A particle in a polyiamond of 44 triangles

·· ·· ·· ▲A ·· ▲B ·· ·· ·· ·· ·· ··
·· ▼C ▲D ▼E ▲F ▼G ▲H ▼I ▲J ·· ·· ··
·· ▲K ▼L ▲M ▼N ▲O ▼P ▲Q ▼R ▲S ▼T ▲U
▲V ▼W ▲X ▼Y ▲Z ▼a ▲b ▼c ▲d ▼e ▲f ▼g
·· ·· ▼h ▲i ▼j ▲k ▼l ▲m ▼n ▲o ▼p ▲q
·· ·· ·· ·· ·· ·· ·· ▼r ·· ·· ·· ··

These equilateral triangles of side 1 are joined along their common edges. Bound the lowest eigenvalue λ₁ of the continuum −∇² with hard walls. How fast do the bounds converge?

Bounds are rounded outwards (lower ones down, upper ones up), and the tabulated levels μ are rounded down. Gaps and errors come from the printed numbers.

The area is 11√3, so Faber–Krahn gives λ₁ ≥ 0.9535. Along the three lattice directions, chord lengths ℓ are at most (6, 5, 4) in N, O, P, Q, a, b, c and d; (5, 5, 4) in l, m and n; (6, 4, 4) in L, M, R, S, Y, Z and e. Each chord costs at least π²/ℓ², |∇ψ|² is 2/3 of the three squared derivatives' sum, and no triangle, listed or not, has a smaller Σ1/ℓ² than the first, so λ₁ ≥ (2π²/3)(1/36 + 1/25 + 1/16) ≥ 0.8571.

Crouzeix–Raviart functions are linear on each triangle and match only at edge midpoints. Their lowest level μ obeys μu = 16u − 4s, where s sums u over the other edges of an edge's two triangles. By Collatz–Wielandt, the largest s/u for any positive u on the 55 inner edges bounds μ from below:

edge | u | s | s/u ≤
AE | 23 | 35 + 48 = 83 | 3.609
BG | 27 | 52 + 49 = 101 | 3.741
CD | 20 | 35 + 39 = 74 | 3.700
DE | 35 | 23 + 20 + 39 + 48 = 130 | 3.715
DL | 39 | 20 + 35 + 31 + 57 = 143 | 3.667
EF | 48 | 23 + 35 + 52 + 70 = 180 | 3.750
FG | 52 | 27 + 48 + 70 + 49 = 194 | 3.731
FN | 70 | 48 + 52 + 75 + 86 = 261 | 3.729
GH | 49 | 27 + 52 + 36 + 67 = 182 | 3.715
HI | 36 | 49 + 67 + 19 = 135 | 3.750
HP | 67 | 49 + 36 + 86 + 79 = 250 | 3.732
IJ | 19 | 36 + 35 = 71 | 3.737
JR | 35 | 19 + 64 + 46 = 129 | 3.686
KL | 31 | 39 + 20 + 57 = 116 | 3.742
KW | 20 | 31 + 14 + 30 = 75 | 3.750
LM | 57 | 39 + 31 + 75 + 67 = 212 | 3.720
MN | 75 | 70 + 57 + 67 + 86 = 280 | 3.734
MY | 67 | 57 + 75 + 51 + 68 = 251 | 3.747
NO | 86 | 70 + 75 + 86 + 90 = 321 | 3.733
OP | 86 | 67 + 86 + 90 + 79 = 322 | 3.745
Oa | 90 | 86 + 86 + 80 + 85 = 337 | 3.745
PQ | 79 | 67 + 86 + 64 + 79 = 296 | 3.747
QR | 64 | 35 + 79 + 79 + 46 = 239 | 3.735
Qc | 79 | 79 + 64 + 81 + 72 = 296 | 3.747
RS | 46 | 35 + 64 + 27 + 45 = 171 | 3.718
ST | 27 | 46 + 45 + 10 = 101 | 3.741
Se | 45 | 46 + 27 + 56 + 39 = 168 | 3.734
TU | 10 | 27 + 8 = 35 | 3.500
Ug | 8 | 10 + 19 = 29 | 3.625
VW | 14 | 20 + 30 = 50 | 3.572
WX | 30 | 20 + 14 + 51 + 26 = 111 | 3.700
XY | 51 | 67 + 30 + 26 + 68 = 191 | 3.746
Xh | 26 | 30 + 51 + 15 = 96 | 3.693
YZ | 68 | 67 + 51 + 80 + 56 = 254 | 3.736
Za | 80 | 90 + 68 + 56 + 85 = 299 | 3.738
Zj | 56 | 68 + 80 + 28 + 33 = 209 | 3.733
ab | 85 | 90 + 80 + 81 + 67 = 318 | 3.742
bc | 81 | 79 + 85 + 67 + 72 = 303 | 3.741
bl | 67 | 85 + 81 + 39 + 46 = 251 | 3.747
cd | 72 | 79 + 81 + 56 + 54 = 270 | 3.750
de | 56 | 45 + 72 + 54 + 39 = 210 | 3.750
dn | 54 | 72 + 56 + 42 + 31 = 201 | 3.723
ef | 39 | 45 + 56 + 19 + 24 = 144 | 3.693
fg | 19 | 8 + 39 + 24 = 71 | 3.737
fp | 24 | 39 + 19 + 18 + 12 = 88 | 3.667
hi | 15 | 26 + 28 = 54 | 3.600
ij | 28 | 56 + 15 + 33 = 104 | 3.715
jk | 33 | 56 + 28 + 39 = 123 | 3.728
kl | 39 | 67 + 33 + 46 = 146 | 3.744
lm | 46 | 67 + 39 + 42 + 24 = 172 | 3.740
mn | 42 | 54 + 46 + 24 + 31 = 155 | 3.691
mr | 24 | 46 + 42 = 88 | 3.667
no | 31 | 54 + 42 + 18 = 114 | 3.678
op | 18 | 24 + 31 + 12 = 67 | 3.723
pq | 12 | 24 + 18 = 42 | 3.500

So μ ≥ 16 − 4×15/4 = 1, from EF, HI, KW, cd and de. Liu's bound 1/λ₁ ≤ 1/μ + (0.1893h)² allows for what such functions miss on triangles of side h. With h = 1 it gives λ₁ ≥ 0.9654. From above, take a continuous piecewise linear ψ with these values on the lattice with h = 1/2, where dots lie on the wall:

                 ·       ·
               ·   ·   ·   ·
     ·   ·   ·   2   ·   3   ·   ·   ·
       ·   2   5   7   8   8   6   4   ·
         ·   6  10  13  14  13  11   6   ·   ·   ·
       ·   5  10  14  17  18  16  13   8   4   2   ·
     ·   4   9  13  17  19  19  17  13   9   5   2   ·
   ·   2   5  10  14  17  18  17  15  11   7   3   ·
 ·   ·   ·   5   9  12  14  14  13  10   7   4   ·
           ·   4   6   7   8   8   7   5   3   1   ·
             ·   ·   ·   ·   ·   3   ·   ·   ·   ·   ·
                               ·   ·
                                 ·

With Σψ² = 7315 and Σψψ′ = 20279 over neighbouring pairs, λ₁ ≤ 32(21945 − 20279)/(21945 + 20279) ≤ 1.263. On finer meshes, the same two methods give:

h | edges | μ | lower | upper | gap/upper | time
1/2 | 242 | 1.14879 | 1.1370 | 1.2543 | 9.4% | 20 ms
1/4 | 1012 | 1.17757 | 1.17447 | 1.21377 | 3.2% | 20 ms
1/8 | 4136 | 1.18783 | 1.18704 | 1.20069 | 1.1% | 80 ms
1/16 | 16720 | 1.191567 | 1.191368 | 1.196265 | 0.41% | 1.1 s (also bounding λ₂ to λ₅)

Given λ₂ ≥ 2.34 from the last mesh, Lehmann–Goerisch with 3769 quartic functions narrows this to 1.193790 ≤ λ₁ ≤ 1.193810.

Against λ₁ ≈ 1.193800, halving h divides the lower bound's error by 2.94, 2.86 and 2.78 in turn, and the upper bound's by 3.03, 2.90 and 2.80. The widest corner is 300°, where ψ grows as r^(3/5), so the factor should tend to 2^(6/5) = 2.30 rather than 4.